Boundary terms in a cluster bound for the Hubbard model on the Lieb lattice at n = 1

Spin-½ electrons move on an infinite two-dimensional lattice with sites A, B and C in each cell. Each cell's bonds, with the far end's cell offset in brackets, are A–B, A–C, B–A(1,0), C–A(0,1). Coordination numbers are 4 for A, and 2 for B and C.

  H = −Σ_bonds t T_ij + Σ_sites (U/2) q_i²,

with T_ij = Σ_σ (c†_iσ c_jσ + h.c.) and q_i = n_i − 1. Here t = 1 and U = 8. There is n = 1 electron per site, and e is the ground-state energy per site.

Take the cluster A00 B00 C00 A01 B01, with sites numbered 1 to 5 in that order. Sites are named by position, so B10 is site B of cell (1,0). Which equalities between the means of equivalent operators raise its lower bound on e most, starting from equal weights?

Bounds are rounded outwards (lower ones down, upper ones up). Gaps and percentages come from the printed numbers.

Averaging a ground state over the lattice's symmetries keeps its energy and gives equivalent terms equal means. The equivalent sites are B ~ C. So if a cluster operator h has the same total coefficient, for each type of term, as one cell of H, then 3e = ⟨h⟩, which is at least the lowest level λ of h over all sectors of particle number and Sᶻ. Particle–hole symmetry makes a chemical potential unnecessary. A cluster's means refer to the lowest state of h, or to a mixture if there are several. The cluster has the bonds 12 13 34 45. Equal weights give
  h = −(T_12 + T_13 + T_34 + T_45) + 2(q_1² + q_4²) + (8/3)(q_2² + q_3² + q_5²),
and e ≥ −0.7187. The largest sector has 100 states. Some of the means that should agree are (uncertified)
  q_2² 0.103, q_3² 0.146;
  T_12 1.067, T_13 0.817.

Upper bounds come from trial states. Uncorrelated sites, filled at random so as to minimize just the on-site terms, have energy 0. A Hartree–Fock state (local spins up to 0.47, a net spin of 0.17 per site) gives e ≤ −0.3230. Separate strips holding 15/16 of the bonds, in matrix-product states of bond dimension 120, give e ≤ −0.3396. A gap is the distance from a lower bound to −0.3396, relative to the energy 0.3396 gained over the uncorrelated sites.

If operators F and G are equivalent in the lattice, a multiple of F − G may be added to h, and the best one forces ⟨F⟩ = ⟨G⟩. Below, operators are averaged over the permutations generated by (1 4)(2 5). We write S_i for the spin at i and Y_ij = Σ_σ (c†_iσ c_jσ + h.c.)(n_i,−σ − n_j,−σ)². For the five types of operator whose means disagree most, among simple ones on up to three orbitals, imposing just the most violated relation gives
  Y_12 − Y_13, with mean 0.295: e ≥ −0.7078;
  T_12 − T_13, with mean 0.250: e ≥ −0.7110;
  S_1·S_3 − S_1·S_2, with mean 0.187: e ≥ −0.7013;
  q_3² T_12 − q_2² T_13, with mean 0.074: e ≥ −0.6876;
  q_3² − q_2², with mean 0.043: e ≥ −0.7139.
Each step below makes such trials and keeps the best, reoptimizing all coefficients. An arrow is a translation, and ~ another symmetry.
step | F | G | their sites | ⟨F⟩, ⟨G⟩ before | both after | lower bound | its rise as a share of the starting gap
1 | q_3² T_12 | q_2² T_13 | C00 A00 B00 ~ B00 A00 C00 | 0.132, 0.058 | 0.072 | −0.6876 | 8.2%
2 | Y_12 | Y_13 | A00 B00 ~ A00 C00 | 1.118, 0.520 | 0.754 | −0.6517 | 9.5%
3 | q_3² | q_2² | C00 ~ B00 | 0.144, 0.076 | 0.124 | −0.6096 | 11%
4 | S_1·S_2 | S_1·S_3 | A00 B00 ~ A00 C00 | −0.344, −0.391 | −0.376 | −0.6073 | 0.6%
5 | T_12 | T_13 | A00 B00 ~ A00 C00 | 0.864, 0.853 | 0.854 | −0.6054 | 0.5%

At step 3 the largest mismatch, 0.073 between S_1·S_3 and S_1·S_2, would have gained 0.0037, against 0.0421 for the one kept. Steps 1, 2 and 4 bring in operators that h did not contain. Rounded to three decimals, the final certificate adds to h
  0.209(q_3² T_12 − q_2² T_13) + 0.31(Y_12 − Y_13) + 4.966(q_3² − q_2²) + 0.404(S_1·S_2 − S_1·S_3) + 0.909(T_12 − T_13).
With 0, 1, 2, … electrons the lowest levels are about 12.00, 3.60, 0.28, −1.40, −1.76, −1.816, −1.76, −1.40, 0.28, 3.60, 12.00. The proved minimum gives e ≥ −1.8161/3 ≥ −0.6054.

Optimizing the weights of H's terms imposes 2 relations and gives −0.6115. Whole families, with P_ij = c†_i↑ c†_i↓ c_j↓ c_j↑ + h.c. and X_ij = Σ_σ (c†_iσ c_jσ + h.c.)(n_i,−σ − ½), add to that:
family | more relations | lower bound | share of that gap closed
+ S_i·S_j | 1 | −0.6059 | 2.1%
+ P_ij | 1 | −0.6064 | 1.9%
+ q_i q_j | 1 | −0.6069 | 1.7%
+ q_i² q_j² | 1 | −0.6076 | 1.4%
+ q_k² S_i·S_j | 1 | −0.6095 | 0.7%
+ X_ij | 1 | −0.6100 | 0.6%
+ Y_ij | 1 | −0.6104 | 0.4%
+ q_k² T_ij | 1 | −0.6105 | 0.4%
+ the families on up to two orbitals together | 6 | −0.6055 | 2.2%
+ the families on up to three orbitals together | 8 | −0.6044 | 2.6%
The single families' largest mismatches at the optimized weights are S_1·S_2 −0.325 against S_1·S_3 −0.397; P_12 0.069 against P_13 0.059; q_1 q_3 −0.059 against q_1 q_2 −0.069; q_1² q_2² 0.072 against q_1² q_3² 0.064; q_2² S_1·S_3 −0.024 against q_3² S_1·S_2 −0.029; X_23 0.042 against X_32 0.024; Y_12 0.762 against Y_13 0.750; q_3² T_12 0.105 against q_2² T_13 0.095.
The last row took 0.1 s from a warm start, and the five chosen relations reach 99.1% of its gain over their starting point.

The gap 0.2648 of the best bound splits among the terms of H by the difference of their uncertified means:
term | coefficient per site | mean in the bound | in the best trial state | part of the gap
q_i² on A | 4/3 | 0.1491 | 0.1040 | −0.060
q_i² on B and C | 8/3 | 0.1256 | 0.0558 | −0.186
T_ij | −4/3 | 0.8535 | 0.4704 | 0.511

Result: −0.6044 ≤ e ≤ −0.3396, a gap of 78%. The lower bound comes from adding the families on up to three orbitals together, by a separate certificate that is not shown. The best mean-field energy found, −0.3230, is too high by 0.0166 to 0.2814.